Which solvable potential comes closest to a Coulomb potential with delayed screening?

In the continuum in three dimensions, H = −½∇² + V(r) in atomic units, with V(r) = −(1/r + 0.02)e^(−0.02r). With n radial nodes, bound the levels (n = 0, ℓ = 0), (n = 0, ℓ = 2), (n = 1, ℓ = 1) and (n = 2, ℓ = 0) by pointwise comparison with solvable potentials. Errors, in brackets, are relative to the binding energy.

Bounds are rounded outwards (lower ones down, upper ones up). Errors and the gap come from the printed numbers.

Let U be V plus the centrifugal term. If U − W ≥ c everywhere, min–max puts each level above c plus W's level, and U − W ≤ c puts it below. Each c is proved in interval arithmetic, for rounded parameters. Only some of the forms tried are listed. On each side the last is the best, leaving aside any that barely improves on a simpler one. Errors are measured from the middle of the node count's interval.

For n = 0, ℓ = 0, U = −(1/r + 0.02)e^(−0.02r), and a validated node count gives −0.49970791 < E < −0.49970790.
- The Coulomb form, W = ½[s(s − 1)/r² − b/r], has the level ½[−b²/(2n + 2s)²]. With s = 1 and b = 2: W = −1/r and U − W ≥ 0, tightest at r = 0. Adding ½[−(2/2)²] ≈ −0.500000 gives E ≥ −0.50000 (0.058%).
- From below, the search found no gain, after rounding, from moving s away from 1 in the Coulomb form.
- Coulomb, with s = 1 and b = 2: W = −1/r and U − W ≤ 0.00597, tightest at r ≈ 90. Adding ½[−(2/2)²] ≈ −0.50000 gives E ≤ −0.4940 (1.1%).
- The trigonometric Rosen–Morse form, W = ½[s(s − 1)α²/sin²(αr) − bα cot(αr)], has the level ½[−b²/(2n + 2s)² + α²(n + s)²] inside a wall at π/α. With α = 0.024, s = 1 and b = 2: W = −0.024 cot(0.024r) and U − W ≤ 0.00000605, tightest at r ≈ 1.5. Adding ½[0.024² − (2/2)²] ≈ −0.49971200 gives E ≤ −0.4997059 (0.00040%).
- From above, the search found no gain, after rounding, from moving s away from 1 in the Coulomb form.
The gap is 0.059%. This is how far the two best curves lie from U:
r | 0.28 | 0.66 | 1.3 | 2.4 | 3.8
probability inside r | 2% | 15% | 48% | 86% | 98%
Coulomb, below | 0.000056 | 0.000131 | 0.000256 | 0.000465 | 0.000723
trigonometric Rosen–Morse, above | 0.000004 | 0.000002 | 1×10⁻⁷ | 0.000002 | 0.000013

For n = 0, ℓ = 2, U = −(1/r + 0.02)e^(−0.02r) + 3/r², and a validated node count gives −0.0537713 < E < −0.0537712.
- Kratzer, with s = 2.94 and b = 1.94: W = 2.8518/r² − 0.97/r and U − W ≥ −0.000008, tightest at r ≈ 7.6 and ∞. Adding ½[−(1.94/5.88)²] ≈ −0.054428 gives E ≥ −0.05444 (1.2%).
- The Eckart form, W = ½[s(s − 1)α²/sinh²(αr) − bα coth(αr)], has the level ½[−b²/(2n + 2s)² − α²(n + s)²] if b > 2α(n + s)². With α = 0.003, s = 3 and b = 2.02: W = 0.000027/sinh²(0.003r) − 0.00303 coth(0.003r) and U − W ≥ 0.002721, tightest at r ≈ 7.8. Adding ½[−(2.02/6)² − 0.009²] ≈ −0.056713 gives E ≥ −0.05400 (0.43%).
- Coulomb, with s = 3 and b = 2: W = 3/r² − 1/r and U − W ≤ 0.00597, tightest at r ≈ 90. Adding ½[−(2/6)²] ≈ −0.05556 gives E ≤ −0.0495 (7.9%).
- Kratzer, with s = 3.1 and b = 2.15: W = 3.255/r² − 1.075/r and U − W ≤ 0.006853, tightest at r ≈ 7.8 and 72. Adding ½[−(2.15/6.2)²] ≈ −0.060126 gives E ≤ −0.05327 (0.93%).
- Trigonometric Rosen–Morse, with α = 0.018, s = 3.01 and b = 2.02: W = 0.0009801162/sin²(0.018r) − 0.01818 cot(0.018r) and U − W ≤ 0.0011015, tightest at r ≈ 6.8. Adding ½[0.05418² − (2.02/6.02)²] ≈ −0.0548286 gives E ≤ −0.053727 (0.082%).

For n = 1, ℓ = 1, U = −(1/r + 0.02)e^(−0.02r) + 1/r², and a validated node count gives −0.0534957 < E < −0.0534956.
- Coulomb, with s = 2 and b = 2: W = 1/r² − 1/r and U − W ≥ 0, tightest at r = 0 and ∞. Adding ½[−(2/6)²] ≈ −0.05556 gives E ≥ −0.0556 (3.9%).
- Kratzer, with s = 1.98 and b = 1.98: W = 0.9702/r² − 0.99/r and U − W ≥ 0, tightest at r ≈ 4.4 and ∞. Adding ½[−(1.98/5.96)²] ≈ −0.05518 gives E ≥ −0.0552 (3.2%).
- Eckart, with α = 0.0029, s = 2 and b = 2.02: W = 0.00000841/sinh²(0.0029r) − 0.002929 coth(0.0029r) and U − W ≥ 0.002713, tightest at r ≈ 7.8. Adding ½[−(2.02/6)² − 0.0087²] ≈ −0.056710 gives E ≥ −0.05400 (0.94%).
- Coulomb, with s = 2 and b = 2: W = 1/r² − 1/r and U − W ≤ 0.00597, tightest at r ≈ 90. Adding ½[−(2/6)²] ≈ −0.05556 gives E ≤ −0.0495 (7.5%).
- Kratzer, with s = 2.06 and b = 2.09: W = 1.0918/r² − 1.045/r and U − W ≤ 0.00649, tightest at r ≈ 4.4 and 80. Adding ½[−(2.09/6.12)²] ≈ −0.05831 gives E ≤ −0.0518 (3.2%).
- Trigonometric Rosen–Morse, with α = 0.02, s = 2 and b = 2: W = 0.0004/sin²(0.02r) − 0.02 cot(0.02r) and U − W ≤ 0.0003165, tightest at r ≈ 14. Adding ½[0.06² − (2/6)²] ≈ −0.0537556 gives E ≤ −0.053439 (0.11%).

For n = 2, ℓ = 0, U = −(1/r + 0.02)e^(−0.02r), and a validated node count gives −0.0533565 < E < −0.0533564.
- Coulomb, with s = 1 and b = 2: W = −1/r and U − W ≥ 0, tightest at r = 0 and ∞. Adding ½[−(2/6)²] ≈ −0.05556 gives E ≥ −0.0556 (4.2%).
- Eckart, with α = 0.0029, s = 1 and b = 2.02: W = −0.002929 coth(0.0029r) and U − W ≥ 0.002711, tightest at r ≈ 7.8. Adding ½[−(2.02/6)² − 0.0087²] ≈ −0.056710 gives E ≥ −0.05400 (1.2%).
- Coulomb, with s = 1 and b = 2: W = −1/r and U − W ≤ 0.00597, tightest at r ≈ 90. Adding ½[−(2/6)²] ≈ −0.05556 gives E ≤ −0.0495 (7.2%).
- Kratzer, with s = 1.02 and b = 2.03: W = 0.0102/r² − 1.015/r and U − W ≤ 0.00614, tightest at r ≈ 1.4 and 86. Adding ½[−(2.03/6.04)²] ≈ −0.05648 gives E ≤ −0.0503 (5.7%).
- Trigonometric Rosen–Morse, with α = 0.02, s = 1 and b = 2: W = −0.02 cot(0.02r) and U − W ≤ 0.0004519, tightest at r ≈ 14. Adding ½[0.06² − (2/6)²] ≈ −0.0537556 gives E ≤ −0.053303 (0.10%).

By these comparisons, the step from (n = 0, ℓ = 2) up to (n = 1, ℓ = 1) is between −0.00028 and 0.00057, which leaves their order open.